Casimir inequalities for the spin-(5/2, 5/2, ½, ½) Heisenberg polyacene strip

Each cell n ∈ ℤ has spins aₙ, bₙ, cₙ and dₙ of lengths 5/2, 5/2, ½ and ½ (ħ = 1), and

H = Σₙ [aₙ·cₙ + bₙ·dₙ + cₙ·aₙ₊₁ + dₙ·bₙ₊₁ + aₙ·bₙ].

Bound the ground-state energy per cell, e, in exact rationals by adding angular momenta.

Bounds and percentage ranges are rounded outwards (lower ends down, upper ends up), but a fraction's decimal after ≈ is rounded to the nearest. The gap and percentages come from the printed bounds.

Averaged over n, let x = ⟨aₙ·cₙ + bₙ·dₙ + cₙ·aₙ₊₁ + dₙ·bₙ₊₁⟩/4 and y = ⟨aₙ·bₙ⟩, so that e = 4x + y. A block here is two groups of spins, with one coupling inside each and one between them. The pairs in a group of total length A add up to [A(A + 1) − Σs(s + 1)]/2, and groups of lengths A ≥ B have a scalar product in [−B(A + 1), AB]. A block's lowest level, averaged over its images under the lattice's symmetries, is a linear inequality on the means, and a linear program combines these.

Single bonds give x ≥ −7/4 and y ≥ −35/4, so e ≥ −7 − 35/4 = −63/4 = −15.75.

Blocks of three spins:
- c₁·(a₁ + a₂) ≥ −½×(5 + 1), so x ≥ −3/2 (the last optimum had −7/4).
- a₁·(b₁ + c₁) ≥ −5/2×(3 + 1), so x + y ≥ −10 (was −21/2).
Then e = 3x + (x + y) ≥ −9/2 − 10 = −29/2 = −14.5. An optimal point is x = −3/2, y = −17/2.

Blocks of four spins:
- a₂·(c₁ + b₂ + c₂) ≥ −5/2×(7/2 + 1), so 2x + y ≥ −45/4 (was −23/2).
Then e = 2x + (2x + y) ≥ −3 − 45/4 = −57/4 = −14.25. An optimal point is x = −3/2, y = −33/4. Such blocks of five or six gain nothing in x and y alone.

All two-group blocks of up to six among seven consecutive spins (ordered a₁, b₁, c₁, d₁, a₂, …), with 10 unknowns, stay at −57/4.

From above, take products of blocks in which two groups at full length are coupled to their least total spin. The projection theorem gives the moments, and a bond between blocks has their product. Periods of 1 and 2 cells were searched.
- Single spins, repeated every cell: point a₁, d₁ up and b₁, c₁ down. Then x = −5/4 and y = −25/4, so e ≤ −45/4 = −11.25.
- Pairs: nothing lower was found.
- Up to five spins, repeated every two cells: couple d₁ + a₂ + d₂ (spin 7/2) with b₂ to total spin 1, pointing down, so that, for example, ⟨a₂·b₂⟩ = −225/28, ⟨d₁·b₂⟩ = −45/28, ⟨aᶻ₂⟩ = −45/28, ⟨dᶻ₁⟩ = −9/28 and ⟨bᶻ₂⟩ = 5/4; likewise c₂ + b₃ + c₃ with a₃, pointing up. Then x = (−4×45/28 − 4×405/784)/8 = −1665/1568 and y = −225/28, so e ≤ −4815/392 ≈ −12.2832.

Numerically, locally translation-invariant density matrices on 7 spins certify e ≥ −13.841 (4 s for the best cluster tried), and a matrix-product state of bond dimension 32 certifies e ≤ −13.520 (1 s). The gap between the rational bounds −57/4 and −4815/392 is 1.97, about 15% of |e| ≈ 13.520. By the numerical bounds, the rational lower bound's own error is 20 to 38% of that gap.

The matrix-product state has x = −1.384 and y = −7.983 (uncertified). Its excess over −57/4, which includes its own error, is the sum of each inequality's slack times its multiplier:

inequality | slack | multiplier | product
x ≥ −3/2 | 0.116 | 2 | 0.232
2x + y ≥ −45/4 | 0.499 | 1 | 0.499

These products, from the rounded means, add up to 0.731.

With coupling J on the y bonds, e = 4x + Jy. The inequalities above give:

J | optimal x, y | e ≥
0 to 2 | −3/2, −33/4 | −6 − (33/4)J
2 to 4 | −5/4, −35/4 | −5 − (35/4)J